Relaxation rate of a facilitated spin chain

In equilibrium the sites of an infinite chain independently hold 0 or 1, with probabilities 1/2 and 1/2. Site i is redrawn at rate 1 if at least one of the sets {i − 1}, {i + 1} and {i + 2, i + 3} holds only 1's, and is frozen otherwise. Bound the generator's gap Δ.

All bounds are rounded outwards (lower ones down, upper ones up). The percentage width comes from the printed bounds.

Minus the generator is H = Σhᵢ, where hᵢ = g(1 − average over site i), and the rate g depends on the context, which is written with a dot for that site. A site with 111 on its right is always mobile, so that string can spread to free any site, and only constants are invariant.

On 2 free sites (in parentheses) between fixed ones, the nonzero blocks of H are
0(00,01,10,11)011 (and 5 more with this spectrum): [[1,−1,0,0], [−1,2,0,−1], [0,0,1,−1], [0,−1,−1,2]]/2, characteristic polynomial x(x − 1)(2x² − 4x + 1), eigenvalues 0, (2 − √2)/2, 1, (2 + √2)/2
0(00,01,10,11)110 (and 6 more with this spectrum): [[2,−1,−1,0], [−1,2,0,−1], [−1,0,2,−1], [0,−1,−1,2]]/2, eigenvalues 0, 1 (×2), 2
0(01,10,11)000 (and 2 more with this spectrum): [[1,0,−1], [0,1,−1], [−1,−1,2]]/2, eigenvalues 0, 1/2, 3/2

On 3 free sites, the slowest blocks of H are
0(000,001,010,011,100,101,110,111)011 (and 3 more with this spectrum): [[1,−1,0,0,0,0,0,0], [−1,2,0,−1,0,0,0,0], [0,0,2,−1,0,0,−1,0], [0,−1,−1,3,0,0,0,−1], [0,0,0,0,2,−1,−1,0], [0,0,0,0,−1,2,0,−1], [0,0,−1,0,−1,0,3,−1], [0,0,0,−1,0,−1,−1,3]]/2, characteristic polynomial x(x − 1)(2x − 3)(8x⁵ − 52x⁴ + 120x³ − 118x² + 46x − 5), eigenvalues 0, 0.173, 0.587, 1, 1.26, …
0(001,010,011,100,101,110,111)000 (and 2 more with this spectrum): [[1,0,−1,0,0,0,0], [0,2,−1,0,0,−1,0], [−1,−1,3,0,0,0,−1], [0,0,0,1,0,−1,0], [0,0,0,0,1,0,−1], [0,−1,0,−1,0,3,−1], [0,0,−1,0,−1,−1,3]]/2, characteristic polynomial x(2x² − 4x + 1)(8x⁴ − 40x³ + 64x² − 38x + 7), eigenvalues 0, (2 − √2)/2, 0.342, 0.710, 1.43, …

Upper bounds. A test function Σₓe^(ikx)uₓ gives Δ ≤ f/S, its Dirichlet form over its variance, per site. Below, [w] is 1 where the string w occurs and 0 elsewhere. For u = [000000] at k = 0, f sums probability × rate × |change|² over one direction of each move that contributes: 00000(1→0)011 1/512 × 1/2 × 4; 00000(1→0)1 1/128 × 1/2 × 1; 10000(1→0)011 1/512 × 1/2 × 1; 1(1→0)00000 1/128 × 1/2 × 1. S is the Fourier sum of the covariances at all distances. The best few distinct bounds from each length of string, with k the best multiple of π/2 or π/3 for each u:
u | mean | covariance at distance 0, 1, … | k | S | f | Δ ≤
[0] | 1/2 | 1/4 | 0 | 1/4 | 13/64 | 13/16
[00] | 1/4 | 3/16, 1/16 | 0 | 5/16 | 3/16 | 3/5
[01] | 1/4 | 3/16, −1/16 | π | 5/16 | 21/64 | 21/20
[000] | 1/8 | 7/64, 3/64, 1/64 | 0 | 15/64 | 13/128 | 13/30
[100] | 1/8 | 7/64, −1/64, −1/64 | π/3 | 7/64 | 13/128 | 13/14
[0000] | 1/16 | 15/256, 7/256, 3/256, 1/256 | 0 | 37/256 | 13/256 | 13/37
[00000] | 1/32 | 31/1024, 15/1024, 7/1024, 3/1024, … | 0 | 83/1024 | 13/512 | 26/83
[000000] | 1/64 | 63/4096, 31/4096, 15/4096, 7/4096, … | 0 | 177/4096 | 13/1024 | 52/177
Optimizing u on 2, 3, 7, 9 sites (2, 4, 64, 256 parameters, 0.6 s) gives Δ ≤ 0.598, 0.425, 0.217, 0.190 at k = 0.

Lower bounds. Let εₘ be the least nonzero level of m consecutive terms with the worst fixed boundary. Terms more than 3 apart commute, so their products are ≥ 0, and ‖h‖ ≤ 1. Squaring the block and adding its translates, as Knabe did, then gives Δ ≥ (mεₘ − 3²)/(m − 3), which no length below makes positive. More flexibly, a semidefinite program makes Σᵢⱼhᵢhⱼ/(m − |i − j|) − γΣhᵢ/m + Y⊗1 − 1⊗Y ≥ 0 on the block, where Y acts on the excited states of m − 1 terms, within each class of strings that they connect. Over all translates Y cancels and only distant products are missing, so H² ≥ γH and Δ ≥ γ.
m | largest matrix | εₘ ≥ | that boundary | unknowns in Y | γ | seconds
4 | 16 | 0.1221 | 1…000 | 427 | 0.0304 | 0.3
5 | 32 | 0.0959 | 1…000 | 1875 | 0.0361 | 3
6 | 64 | 0.0805 | 1…000 | 7843 | 0.0361 | 94
7 | 128 | 0.0706 | 1…000 | – | not run | 0.2
8 | 256 | 0.0637 | 1…000 | – | not run | 0.7

What mattered at m = 5. Each version of that inequality is limited by a worst block state (uncertified), whose products at distance 0, 1, … add up to about the best γ, in units of its energy. With Y = 0 it has 19, 24, 25, 14, 18% of its energy on successive terms (averaged over degenerate states), whereas Y forces equal shares.
version | % of its energy in the leading contexts | products by distance | γ
Y = 0 | 0·011: 33, 0·101: 23, 0·110: 15, 0·100: 13, the rest: 16 | 1.000, −0.322, −0.641, −0.279, 0.010 | none
no products beyond distance 3 | 1·000: 87, 1·100: 7, 0·100: 5, the rest: 1 | 1.0000, −1.0353, 0.0674, 0.0036 | 0.0356
full | 1·000: 87, 1·100: 7, 0·100: 5, the rest: 1 | 1.0000, −1.0371, 0.0691, 0.0039, 0.0003 | 0.0361

So 0.0361 ≤ Δ ≤ 0.190, a width of 81% of the upper bound.